Casimir bounds for Ni₁₀Mn₆ as a 16-site fragment of the honeycomb lattice

Sites 1, 5…12, 16 are Ni²⁺ (s = 1); sites 2, 3, 4, 13, 14, 15 are Mn²⁺ (s = 5/2). H = Σ J Sᵢ·Sⱼ over 15 bonds (model values, cm⁻¹):
J = 8 on 1–4, 4–6, 5–8, 7–8, 9–10, 9–12, 11–13, 13–16
J = 4 on 2–3, 3–5, 5–6, 7–10, 11–12, 12–14, 14–15
Bound E₀, the lowest of its 2.8×10⁹ energies, by splitting H into solvable pieces.

Bounds are rounded outwards (lower ones down, upper ones up). Gaps, the slack and its shares come from the printed numbers.

If H is a sum of pieces, E₀ is at least the sum of their lowest eigenvalues. S(A) sums the spins on the sites A, so S(A)² = Σ s(s+1) + 2Σ Sᵢ·Sⱼ. Two such spins of sizes a and b, coupled to c (written a ⊗ b → c), have S(A)·S(B) = [c(c+1) − a(a+1) − b(b+1)]/2. Images are under (1 16)(2 15)(3 14)(4 13)(5 12)(6 11)(7 10)(8 9).

Minimizing each bond, E₀ ≥ −4×8×1×(5/2 + 1) − 2×4×(5/2)×(5/2 + 1) − 2×4×1×(5/2 + 1) − 3×4×1×(1 + 1) − 4×8×1×(1 + 1) = −298. That would need S₅·S(3,6,8) = −3.5 − 2×2 = −7.5, below its minimum −5.5.

A star is a site with some of its neighbours. A linear program shares the couplings among stars:
  4 S₃·S(2,5) ≥ −4×(5/2)×(7/2 + 1) = −45; likewise S₁₄·S(12,15)
  6 S₄·S(1,6) ≥ −6×2×(5/2 + 1) = −42; likewise S₁₃·S(11,16)
  2 S₅·S(6,8) ≥ −2×1×(2 + 1) = −6; likewise S₁₂·S(9,11)
  2 S₆·S(4,5) ≥ −2×1×(7/2 + 1) = −9; likewise S₁₁·S(12,13)
  2 S₇·S(8,10) ≥ −2×1×(2 + 1) = −6; likewise S₁₀·S(7,9)
  6 S₈·S(5,7) ≥ −6×1×(2 + 1) = −18; likewise S₉·S(10,12)
  2 S₁·S₄ ≥ −2×1×(5/2 + 1) = −7; likewise S₁₃·S₁₆
Pairs in several pieces get their full J: 6 + 2 = 8 on 1–4, 4–6, 5–8, 7–8; 2×2 = 4 on 5–6, 7–10 (and pairs equivalent by symmetry). So E₀ ≥ −2×45 − 2×42 − 2×6 − 2×9 − 2×6 − 2×18 − 2×7 = −266.

Any state's mean energy bounds E₀ from above. A collinear state with 2, 4, 5, 7, 9, 11, 14, 16 down satisfies every bond and gives −2×25 − 4×20 − 2×10 − 4×8 − 3×4 = −194. In a coupled state Sᵢ acts as gᵢS(A) (projection theorem), with g = 1 at first. Joining A to B adds the energy K times the product S(A)·S(B), where K = Σ J gᵢgⱼ over the bonds between them:
  Align S(1,6) to 2: g = 1/2.
  Align S(2,5) to 7/2: g = 2/7 for s = 1 and 5/7 for s = 5/2.
  Align S(11,16) to 2: g = 1/2.
  Align S(12,15) to 7/2: g = 2/7 for s = 1 and 5/7 for s = 5/2.
  S(2,5) with S₃, 7/2 ⊗ 5/2 → 1: product (2 − 15.75 − 8.75)/2 = −11.25, K = 4×(5/7) + 4×(2/7) = 4, energy −45; g scales by (15.75 − 11.25)/2 = 9/4 and −5/4.
  S(2,3,5) with S₇, 1 ⊗ 1 → 2: product (6 − 2 − 2)/2 = 1, K = 0, energy 0; g scales by 1/2 and 1/2.
  S(12,15) with S₁₄, 7/2 ⊗ 5/2 → 1: product (2 − 15.75 − 8.75)/2 = −11.25, K = 4×(2/7) + 4×(5/7) = 4, energy −45; g scales by (15.75 − 11.25)/2 = 9/4 and −5/4.
  S(11,16) with S₁₃, 2 ⊗ 5/2 → 1/2: product (0.75 − 6 − 8.75)/2 = −7, K = 2×8×(1/2) = 8, energy −56; g scales by (6 − 7)/0.75 = −4/3 and 7/3.
  S(1,6) with S₄, 2 ⊗ 5/2 → 1/2: product (0.75 − 6 − 8.75)/2 = −7, K = 2×8×(1/2) = 8, energy −56; g scales by (6 − 7)/0.75 = −4/3 and 7/3.
  S(2,3,5,7) with S₈, 2 ⊗ 1 → 1: product (2 − 6 − 2)/2 = −3, K = 8×(9/28) + 8×(1/2) = 46/7, energy −138/7; g scales by (6 − 3)/2 = 3/2 and −1/2.
  S(1,4,6) with S(2,3,5,7,8), 1/2 ⊗ 1 → 3/2: product (3.75 − 0.75 − 2)/2 = 0.5, K = 4×(−2/3)×(27/56) = −9/7, energy −9/14; g scales by (0.75 + 0.5)/3.75 = 1/3 and 2/3.
  S(1…8) with S(11,13,16), 3/2 ⊗ 1/2 → 1: product (2 − 3.75 − 0.75)/2 = −1.25, K = 0, energy 0; g scales by (3.75 − 1.25)/2 = 5/4 and −1/4.
  S(1…8,11,13,16) with S₉, 1 ⊗ 1 → 2: product (6 − 2 − 2)/2 = 1, K = 0, energy 0; g scales by 1/2 and 1/2.
  S₁₀ with S(12,14,15), 1 ⊗ 1 → 2: product (6 − 2 − 2)/2 = 1, K = 0, energy 0; g scales by 1/2 and 1/2.
  S(1…9,11,13,16) with S(10,12,14,15), 2 ⊗ 2 → 0: product (0 − 6 − 6)/2 = −6, K = 4×(5/16)×(1/2) + 8×(1/2)×(1/2) + 8×(9/28)×(1/2) + 4×(1/12)×(9/28) = 225/56, energy −675/28.
So E₀ ≤ −2×45 − 2×56 − 138/7 − 9/14 − 675/28 = −6901/28, with S = 0.

method | certified E₀ | relative gap to −253.89
15 bonds | ≥ −298.00 | 17%
+ 18 stars | ≥ −266.00 | 4.8%
+ mixtures of S(A)², S(B)², S(A)·S(B) on pairs, ≤ 6 connected sites, stars or bicliques (0.2 s) | ≥ −266.00 | 4.8%
SDP, ⟨O†O⟩ ≥ 0 for O linear in the spins (64 moments, <0.1 s) | ≥ −325.34 | 28%
collinear | ≤ −194.00 | 24%
coupled | ≤ −246.46 | 2.9%
matrix-product state (74 multiplets kept, S = 0, 1 s) | ≤ −253.89 | 0

Uncertified ⟨Sᵢ·Sⱼ⟩, averaged over images, in the matrix-product state (coupled state in brackets): −3.49 (−3.50) on 1–4, −8.25 (−8.04) on 2–3, −2.70 (−3.21) on 3–5, −3.44 (−3.50) on 4–6, −0.68 (−0.16) on 5–6, −1.32 (−0.96) on 5–8, −1.50 (−1.50) on 7–8, −1.19 (−0.94) on 7–10. The last split's slack, −253.89 + 266 = 12.11, divides among its pieces by how far their means in that state (from unrounded correlations) exceed their minima:
piece | mean | minimum | share with images
2 S₅·S(6,8) | −4.0 | −6 | 33%
4 S₃·S(2,5) | −43.79 | −45 | 20%
6 S₈·S(5,7) | −16.96 | −18 | 17%
2 S₆·S(4,5) | −8.23 | −9 | 13%
2 S₇·S(8,10) | −5.39 | −6 | 10%
6 S₄·S(1,6) | −41.58 | −42 | 7%
2 S₁·S₄ | −6.988 | −7 | <0.5%